A dilute three-dimensional Bose gas with three repulsive steps

Spinless bosons fill space, with ħ = mass = 1 and a pair potential v(r) that is 25 up to r = 0.2, 9 up to r = 0.6, 1 up to r = 1 and 0 beyond. We bound the ground-state energy per particle, e, in the thermodynamic limit, at the densities n = 0.0005, n = 10⁻⁸, n = 2×10⁻¹⁰ and n = 5×10⁻¹⁸.

Bounds on e are rounded outwards (lower ones down, upper ones up), and the gaps between them come from the printed numbers. Each k² is rounded down.

Solve ∇²f = vf outwards, with sinh(κr)/r and cosh(κr)/r, κ = √v: κ = 5 gives f′/f = 1.565 at r = 0.2, κ = 3 gives f′/f = 1.543 at r = 0.6 and κ = 1 gives f′/f = 0.6174 at r = 1. Matching 1 − a/r gives the scattering length a = 0.6174/1.6174 = 0.3817. Energies marked * are in units of the dilute limit, 2πna. The mean field would give e* ≤ 2.495.

Dyson's lemma. If −∇²f + vf = k²f has f > 0 and f′ ≥ 0 up to R, then integrating along rays in the other particles' Voronoi cells gives H ≥ k²X/2, where X counts the particles with a neighbour within R. The others form a packing, so their share is at most √2/(nR³) (Hales), and e ≥ k²(1 − share)/2.

From above, take such an f with f′(b) just above 0, scaled to 1 from b on. Its product over pairs has e = (n/2)∫g(v − ½∇²ln f) (Jackson–Feenberg). The bracket is nonnegative, and as f ≤ 1 the pair distribution obeys g ≤ f²/(1 − h)², with h = n∫(1 − f²). So e ≤ e₂/(1 − h)², where e₂ = (n/2)∫(f′² + vf²).

Quantity | n = 0.0005 | n = 10⁻⁸ | n = 2×10⁻¹⁰ | n = 5×10⁻¹⁸
na³ | 0.0000278 | 5.56×10⁻¹⁰ | 1.11×10⁻¹¹ | 2.78×10⁻¹⁹
R | 17 | 640 | 2600 | 880000
k² | 0.000242 | 4.37×10⁻⁹ | 6.51×10⁻¹¹ | 1.68×10⁻¹⁸
packed share | 0.5757 | 0.5395 | 0.402 | 0.415
e* ≥ | 0.0428 | 0.0419 | 0.0405 | 0.0409
b | 6 | 200 | 800 | 300000
h | 0.0178 | 0.000385 | 0.000123 | 4.32×10⁻⁷
e₂* | 1.0816 | 1.0023 | 1.0006 | 1.0000
e* ≤ | 1.1212 | 1.0031 | 1.0009 | 1.0001

Cells (Lieb–Yngvason). In Neumann cells of side ℓ, keep a share η of the kinetic energy, with gap Δ = ηπ²/(2ℓ²), and turn the rest into UX, with U = (1 − η)k²/2. In the constant state |0⟩ of p particles, let q be the chance that a pair is within R, and q₀ ≤ 1 its value without walls. Then ⟨X⟩ ≥ x = p(q/q₀)(1 − (1 − q₀)^(p−1)), and counting pairs gives ⟨X²⟩/⟨X⟩ ≤ w = min(p, p(p − 1)q[2 + (p − 2)(4q₀ + (p − 3)q)]/x). Since X ≥ X|0⟩⟨0|X/⟨X⟩, the cell's energy Eₚ is at least the smaller root of E² − (Δ + Uw)E + ΔUx, and E₁ = 0. If Eₚ ≥ μp − c up to a p at which Eₚ ≥ μp, superadditivity extends that to all p, and e ≥ μ − c/(nℓ³). The tables show a few p, and their x, w and Eₚ* use unrounded inputs.

n = 0.0005: ℓ = 16, R = 6.8, k² = 0.00404 and η = 0.36 give Δ* = 5.79, U* = 1.08 and q = 0.1890. Take μ* = 0.3002.
p | 2 | 4 | 6
x | 0.3780 | 1.617 | 3.020
w | 2.000 | 4.000 | 6.000
Eₚ* | 0.3089 | 1.124 | 1.802
Eₚ* − μ*p | −0.2915 | −0.0768 | 0.0008
The worst of all p ≤ 6 is p = 1, so e* ≥ 0.3002 − 0.3002/2.048, which certifies 0.153.

n = 10⁻⁸: ℓ = 880, R = 160, k² = 2.8×10⁻⁷ and η = 0.21 give Δ* = 55.8, U* = 4.61 and q = 0.02034. Take μ* = 0.8256.
p | 2 | 3 | 6 | 13 | 19
x | 0.04068 | 0.1205 | 0.5802 | 2.768 | 5.650
w | 2.000 | 2.127 | 2.784 | 6.126 | 11.38
Eₚ* | 0.1614 | 0.4760 | 2.249 | 9.564 | 15.70
Eₚ* − μ*p | −1.4898 | −2.0008 | −2.7046 | −1.1688 | 0.0136
The worst of all p ≤ 19 is p = 6, so e* ≥ 0.8256 − 2.7046/6.81472, which certifies 0.428.

n = 2×10⁻¹⁰: ℓ = 3900, R = 530, k² = 7.7×10⁻⁹ and η = 0.15 give Δ* = 101, U* = 6.82 and q = 0.008979. Take μ* = 1.042.
p | 2 | 5 | 11 | 22 | 33
x | 0.01796 | 0.1768 | 0.9422 | 3.740 | 8.087
w | 2.000 | 2.215 | 3.171 | 6.936 | 13.66
Eₚ* | 0.1081 | 1.059 | 5.549 | 20.12 | 35.08
Eₚ* − μ*p | −1.9759 | −4.151 | −5.913 | −2.804 | 0.694
The worst of all p ≤ 33 is p = 11, so e* ≥ 1.042 − 5.913/11.8638, which certifies 0.543.

n = 5×10⁻¹⁸: ℓ = 2.6×10⁶, R = 110000, k² = 8.6×10⁻¹⁶ and η = 0.035 give Δ* = 2130, U* = 34.6 and q = 0.0003023. Take μ* = 1.726.
p | 2 | 44 | 88 | 226 | 363
x | 0.0006047 | 0.5682 | 2.283 | 14.84 | 37.54
w | 2.000 | 2.591 | 4.378 | 18.01 | 44.18
Eₚ* | 0.02026 | 19.03 | 76.32 | 481.5 | 1068
Eₚ* − μ*p | −3.43174 | −56.914 | −75.568 | 91.424 | 441.462
The worst of all p ≤ 363 is p = 88, so e* ≥ 1.726 − 75.568/87.88, which certifies 0.866.

Result | n = 0.0005 | n = 10⁻⁸ | n = 2×10⁻¹⁰ | n = 5×10⁻¹⁸
e* ≥, cells reoptimized for Temple's Ux(Δ − Uw)/(Δ − Ux) | 0.127 | 0.401 | 0.528 | 0.864
best gap/upper bound | 86% | 57% | 46% | 13%